Free energy of a spin-1/2 Heisenberg cluster on a sawtooth ring of 6 triangles

Quantum spins a, b, c, d, e, f, g, h, i, j, k, l of size 1/2 have H = ΣJ S·S′ = a·b + a·l + b·c + c·d + d·e + e·f + f·g + g·h + h·i + i·j + j·k + k·l + 3 (a·c + a·k + c·e + e·g + g·i + i·k). With ħ and Boltzmann's constant 1, bound F = −T ln Z at T = 2.

Bounds are rounded outwards (lower ones down, upper ones up), and the gaps between them come from the printed numbers.

There are 2¹² = 4096 states. With X = S(S + 1) = 3/4, the means mₙ of Hⁿ over them are m₁ = 0, m₂ = ΣJ²XX′/3 = (12×(3/4)² + 6×9×(3/4)²)/3 = 99/8 and, with six triangles, abc, akl, cde, efg, ghi and ijk, m₃ = (2/3)ΣΠ(JX) − ΣJ³XX′/6 = (2/3)(6×81/64) − (783/8)/6 = −45/4. Exact integer traces give the next ones as 2979/8, −7425/8, 1043253/64, −17271891/256.

Adding angular momenta, b·(a + c) ≥ −1, 3 c·(a + e) ≥ −3, 3 k·(a + i) ≥ −3, l·(a + k) ≥ −1, d·(c + e) ≥ −1, f·(e + g) ≥ −1, 3 g·(e + i) ≥ −3, h·(g + i) ≥ −1 and j·(i + k) ≥ −1, so H ≥ −15. Parallel spins give the ceiling 15/2.

Z/4096 is the mean over the spectrum of φ(x) = exp(−(1/2)x), whose derivatives alternate in sign. A Gauss, Radau or Lobatto rule replaces the spectrum by a few weighted nodes with the same first K moments. It fixes none, one or both of those two ends as nodes, and the others are the roots of an orthogonal polynomial. By Hermite's remainder it overestimates Z if it has a node at −15, and otherwise underestimates it.
K = 2: Radau gives (11/211) φ(−15) + (200/211) φ(33/40) ≈ 94.26 + 0.63, so F ≥ −25.741.
   Radau gives (50/61) φ(−33/20) + (11/61) φ(15/2) ≈ 1.8704 + 0.0042, so F ≤ −17.892.
K = 3: Lobatto gives 0.01963036 φ(−15) + 0.8489 φ(−145/178) + 0.1315 φ(15/2) ≈ 35.4925 + 1.2757 + 0.0031, so F ≥ −23.845.
   Gauss, from the roots of 88x² + 80x − 1089, gives 0.43593 φ(−4.0016) + 0.56407 φ(3.0925) ≈ 3.224 + 0.120, so F ≤ −19.049.
K = 4: Radau, from the roots of 5837x² − 2125x − 66102, gives 0.004793 φ(−15) + 0.5138 φ(−3.188) + 0.4814 φ(3.552) ≈ 8.67 + 2.53 + 0.08, so F ≥ −21.482.
   Radau, from the roots of 5948x² + 20270x − 49083, gives 0.2941 φ(−5.044) + 0.6498 φ(1.636) + 0.05605 φ(15/2) ≈ 3.663 + 0.287 + 0.001, so F ≤ −19.383.
K = 5: Lobatto, from the roots of 328389x² + 705935x − 3046444, gives 0.0019095 φ(−15) + 0.364571 φ(−4.30474) + 0.58997 φ(2.1551) + 0.04355 φ(15/2) ≈ 3.4525 + 3.1372 + 0.2008 + 0.0010, so F ≥ −20.467.
   Gauss, from the roots of x³ + 2.15487x² − 28.1319x − 15.4165, gives 0.158946 φ(−6.25710) + 0.5620 φ(−0.5317) + 0.2791 φ(4.634) ≈ 3.630 + 0.733 + 0.028, so F ≤ −19.594.
K = 6: Radau, from the roots of x³ + 0.6220210x² − 27.57389x + 1.942465, gives 0.000571033 φ(−15) + 0.21032 φ(−5.6041) + 0.5554 φ(0.07057) + 0.23374 φ(4.9115) ≈ 1.0325 + 3.4657 + 0.5361 + 0.0201, so F ≥ −19.877.
   Radau, from the roots of x³ + 5.2174x² − 17.695x − 40.689, gives 0.10435 φ(−6.9243) + 0.47444 φ(−1.7165) + 0.39791 φ(3.4234) + 0.023299 φ(15/2) ≈ 3.327 + 1.119 + 0.072 + 0.001, so F ≤ −19.652.

Twenty traces took 38 s. Gaps are relative to −T ln 4096 − F, which is 3.04 at the last row's midpoint, and K = 11 is skipped.
K | F ≥ | F ≤ | gap
6 | −19.877 | −19.652 | 7.4%
7 | −19.733 | −19.674 | 1.9%
8 | −19.690 | −19.678 | 0.39%
9 | −19.6821 | −19.6798 | 0.076%
10 | −19.68048 | −19.68012 | 0.012%
12 | −19.6801811 | −19.6801725 | 0.00028%
13 | −19.6801746 | −19.6801734 | 3.9×10⁻⁵%
For the lower bound at K = 6, the bond-by-bond floor −45/2 gives −20.627, and the floor −8.70 from a certified diagonalization gives −19.702.

The susceptibility has χT = tr M²e^(−H/T)/Z, with M = ΣSᶻ. The same rules bound that trace, on the spectrum weighted by M², and it is divided by the opposite bound on Z. The mean of M² over all states is ΣX/3 = 3, that of M²H is (2/9)ΣJXX′ = 15/4, and higher powers of H give 333/8, 375/4, 10137/8, 351405/128. With K = 12:
T | F ≥ | F ≤ | χT ≥ | χT ≤
8 | −67.337 | −67.336 | 2.569 | 2.570
4 | −34.869 | −34.868 | 2.227 | 2.228
2 | −19.681 | −19.680 | 1.794 | 1.795
1 | −13.290 | −13.282 | 1.48 | 1.51
1/2 | −12.07 | −10.73 | 0.09 | 33.99